Three proposed lower bounds for one electron and charges 3/2 and 3/4 at R = 0.4

In atomic units and in the continuum, h = −∇²/2 − 3/(2r₁) − 3/(4r₂), with the centres fixed 0.4 apart. E is its lowest level.
Test these claims.
(a) Give the centres 3/4 and 1/4 of the kinetic energy: E ≥ −(9/8)/(3/4) − (9/32)/(1/4).
(b) Each centre binds the electron by at most its own 1s energy, so E ≥ −9/8 − 9/32.
(c) By Teller's theorem the total energy, with the repulsion (9/8)/0.4, is at least that of the separated parts, so E ≥ −9/8 − (9/8)/0.4.

Final and intermediate bounds are rounded outwards (lower ones down, upper ones up), with their coefficients and those of P rounded in the safe direction. Gaps come from the printed bounds.

1. A bound that holds. Put ξ = (r₁ + r₂)/0.4, η = (r₂ − r₁)/0.4, x = (1 − η)/2 and ψ = (ξ + c)^σ·e^(βη − pξ)P(x), with σ = 0.9/(2p) − 1. Then hψ/ψ + 2p²/0.4² = (GP/P − f)/(2r₁r₂), where y = 1/(ξ + c),
f = σ[2pc + σ + 1 − 2(p(c² − 1) + cσ)y + (σ − 1)(c² − 1)y²] and GP = x(1 − x)(4(p² − β²)P + 4βP′ − P″) + (1 − 2x)((2β − 0.3)P − P′).
By Barta's inequality, P > 0 and GP ≥ P·max f prove that h is at least −2p²/R², with R the distance between the centres. P comes from the power series, and a polynomial is nonnegative on [0, 1] if its coefficients' running sums are.
At p = 0.428, σ = 0.9/0.856 − 1 ≈ 0.051402, and c = 0.96 gives f ≤ 0.0963 − 0.0016y + 0.0039y² ≤ 0.0965 for 0 < y ≤ 1/1.96.
With β = 0.125, P = 1 − 0.147x + 0.106x² has GP − 0.0965P = 0.0005 + 0.0002715x + 0.016510308x² + 0.074169708x³ − 0.071045016x⁴, with running sums 0.0005, 0.0007715, 0.017281808, 0.091451516, 0.0204065.
So E ≥ −2·0.428²/0.4² = −2.2898.

2. A trial state. Take e^(−0.41ξ)Y with Y = 1 + 0.16η + 0.04η². The volume element is (ξ² − η²)dξ dη. So for charges Z₁ and Z₂ and a decay rate w in ξ, ⟨h⟩ = 2⟨w²(ξ² − 1) + (1 − η²)Y′²/Y² − R(Z₁ + Z₂)ξ − R(Z₁ − Z₂)η⟩/(R²⟨ξ² − η²⟩), with separate averages over ξ and η. The weight e^(−0.82ξ) on ξ > 1 gives ⟨ξ⟩ = 91/41 and ⟨ξ²⟩ = 10781/1681. Also
Y² = 1 + 0.32η + 0.1056η² + 0.0128η³ + 0.0016η⁴ and (1 − η²)Y′² = 0.0256 + 0.0256η − 0.0192η² − 0.0256η³ − 0.0064η⁴.
The weight Y² has mean 1.03552 on |η| < 1, and gives ⟨η⟩ = 256/2427, ⟨η²⟩ = 5819/16989 and ⟨(1 − η²)Y′²/Y²⟩ = 14/809. So
⟨h⟩ ≈ 2(0.41²·5.41344 + 0.0173053 − 0.9·2.21951 − 0.3·0.105480)/(0.4²(6.41344 − 0.342516)), and ⟨h⟩ ≤ −2.2688.

3. The claims.
(a) comes to −2.625, and is sound. The best share for the first is 2/3, which gives −81/32.
(b) comes to −1.4063 (rounded down), and is false: the trial state lies at least 0.8625 below it. Each 1s energy uses the whole kinetic energy, and h has it only once.
(c) comes to −3.9375. That's true, as E ≥ −2.2898, but the argument fails. Teller's theorem is about the Thomas–Fermi functional, not the Schrödinger equation.

Result: −2.2898 ≤ E ≤ −2.2688. Relative to the trial state's total binding, 2.2688, the gaps are 0.93% (local energy) and 15.7% (claim (a)).